A Schur complement for the spin-1 XXZ model on two triangles that share a side

The bonds ⟨ij⟩ are 1–2, 1–3, 2–3, 2–4, 3–4. H = Σ J [Δ SᵢᶻSⱼᶻ − SᵢˣSⱼˣ − SᵢʸSⱼʸ], in the sector whose total Sᶻ is N below its maximum. Enclose the lowest eigenvalue E₀ for
  (a) N = 4; J = 2; Δ = −1/2
  (b) N = 4; J = 2; Δ = 0
  (c) N = 4; J = 2; Δ = 2

Bounds, including intermediate ones, are rounded outwards (lower ones down, upper ones up). Percentages come from the rounded numbers as printed.

(a) Label each site by its number m of steps down from Sᶻ = 1, and write each coefficient as ψ times the root of the product of the binomial coefficients C(2, m). No off-diagonal element is positive, so by Perron–Frobenius some ground state is nonnegative and has every symmetry. Up to the site permutations (1 4) and (2 3), and flipping all spins, the amplitudes (with their weights) are ψ₁ on 2200 (4), ψ₂ on 2110 (8), ψ₃ on 2101 (32), ψ₄ on 2002 (2), ψ₅ on 1201 (8), ψ₆ on 1111 (16). The weight w counts the configurations that share an amplitude, times that product. H is symmetric for the squared norm Σ wψ², and ⟨H⟩ = Σ wψ(Hψ)/Σ wψ². On the amplitudes, H acts as
  (Hψ)₁ = ψ₁ − 4ψ₂ − 8ψ₃
  (Hψ)₂ = −2ψ₁ − 8ψ₃
  (Hψ)₃ = −ψ₁ − 2ψ₂ − ψ₃ − ψ₄ − 2ψ₅ − 4ψ₆
  (Hψ)₄ = −16ψ₃ + 3ψ₄
  (Hψ)₅ = −8ψ₃ + ψ₅ − 4ψ₆
  (Hψ)₆ = −8ψ₃ − 2ψ₅

Single out ψ₃, which has the lowest diagonal entry. Call its index a, and write Hₐₖ for the coefficient of ψₖ in (Hψ)ₐ. The block Q of the other amplitudes has no positive off-diagonal element. So for any positive vector u, it exceeds the diagonal matrix of the ratios dₖ = (Qu)ₖ/uₖ by a sum of squares. Eliminating those amplitudes then proves H ≥ E, if E is below every dₖ and Σₖ HₐₖHₖₐ/(dₖ − E) ≤ Hₐₐ − E. With u = (1, …, 1) the ratios are −3, −2, 3, −3, −2, and E = −10.75 passes:
  8/(−3 + 10.75) + 16/(−2 + 10.75) + 16/(3 + 10.75) + 16/(−3 + 10.75) + 32/(−2 + 10.75) ≤ 9.7462 ≤ −1 + 10.75 = 9.75.

For an upper bound, ψ = (9, 8, 9, 10, 9, 8) has Hψ = (−95, −90, −94, −114, −95, −90) and ⟨H⟩ = (−3420 − 5760 − 27072 − 2280 − 6840 − 11520)/(324 + 512 + 2592 + 200 + 648 + 1024) ≤ −10.7343. Second-order perturbation theory, Hₐₐ − Σₖ HₐₖHₖₐ/(Hₖₖ − Hₐₐ), gives −1 − 4 − 16 − 4 − 8 − 32 = −65, provably too low.

Hence −10.75 ≤ E₀ ≤ −10.7343, a gap of 0.15% of the trial energy's depth below the best unsymmetrized configuration (at 0). Numerically (uncertified) E₀ ≈ −10.7425, so the upper bound has 52% of the slack.

(b) Now
  (Hψ)₁ = −4ψ₂ − 8ψ₃
  (Hψ)₂ = −2ψ₁ − 8ψ₃
  (Hψ)₃ = −ψ₁ − 2ψ₂ − 2ψ₃ − ψ₄ − 2ψ₅ − 4ψ₆
  (Hψ)₄ = −16ψ₃
  (Hψ)₅ = −8ψ₃ − 4ψ₆
  (Hψ)₆ = −8ψ₃ − 2ψ₅

Single out ψ₃. With u = (1, …, 1) the ratios are −4, −2, 0, −4, −2, and E = −11.57 passes:
  8/(−4 + 11.57) + 16/(−2 + 11.57) + 16/(0 + 11.57) + 16/(−4 + 11.57) + 32/(−2 + 11.57) ≤ 9.5690 ≤ −2 + 11.57 = 9.57.

With u = (8, 7, 11, 8, 7) the ratios are −7/2, −16/7, 0, −7/2, −16/7, and E = −11.55 passes:
  8/(−7/2 + 11.55) + 16/(−16/7 + 11.55) + 16/(0 + 11.55) + 16/(−7/2 + 11.55) + 32/(−16/7 + 11.55) ≤ 9.5479 ≤ −2 + 11.55 = 9.55.

For an upper bound, ψ = (6, 5, 6, 8, 6, 5) has Hψ = (−68, −60, −68, −96, −68, −60) and ⟨H⟩ = (−1632 − 2400 − 13056 − 1536 − 3264 − 4800)/(144 + 200 + 1152 + 128 + 288 + 400) = −3336/289 ≤ −11.5432. Second-order perturbation theory gives −2 − 4 − 8 − 8 − 8 − 16 = −46, provably too low.

Hence −11.55 ≤ E₀ ≤ −11.5432, a gap of 0.059% of the trial energy's depth below the best unsymmetrized configuration (at 0). Numerically E₀ ≈ −11.54893, so the upper bound has 84% of the slack.

(c) Now
  (Hψ)₁ = −4ψ₁ − 4ψ₂ − 8ψ₃
  (Hψ)₂ = −2ψ₁ − 8ψ₃
  (Hψ)₃ = −ψ₁ − 2ψ₂ − 6ψ₃ − ψ₄ − 2ψ₅ − 4ψ₆
  (Hψ)₄ = −16ψ₃ − 12ψ₄
  (Hψ)₅ = −8ψ₃ − 4ψ₅ − 4ψ₆
  (Hψ)₆ = −8ψ₃ − 2ψ₅

Single out ψ₄. With u = (1, …, 1) the ratios are −16, −10, −15, −16, −10, and E = −17.81 passes:
  16/(−15 + 17.81) ≤ 5.6940 ≤ −12 + 17.81 = 5.81.

With u = (3, 2, 3, 3, 2) the ratios are −44/3, −15, −13, −44/3, −15, and E = −16.54 passes:
  16/(−13 + 16.54) ≤ 4.5198 ≤ −12 + 16.54 = 4.54.

For an upper bound, ψ = (4, 3, 5, 19, 4, 3) has Hψ = (−68, −48, −79, −308, −68, −48) and ⟨H⟩ = (−1088 − 1152 − 12640 − 11704 − 2176 − 2304)/(64 + 72 + 800 + 722 + 128 + 144) ≤ −16.0953. Second-order perturbation theory gives −12 − 8/3 ≈ −14.667, provably too high.

Hence −16.54 ≤ E₀ ≤ −16.0953, a gap of 11% of the trial energy's depth below the best unsymmetrized configuration (at −12). Numerically E₀ ≈ −16.1031, so the lower bound has 98% of the slack.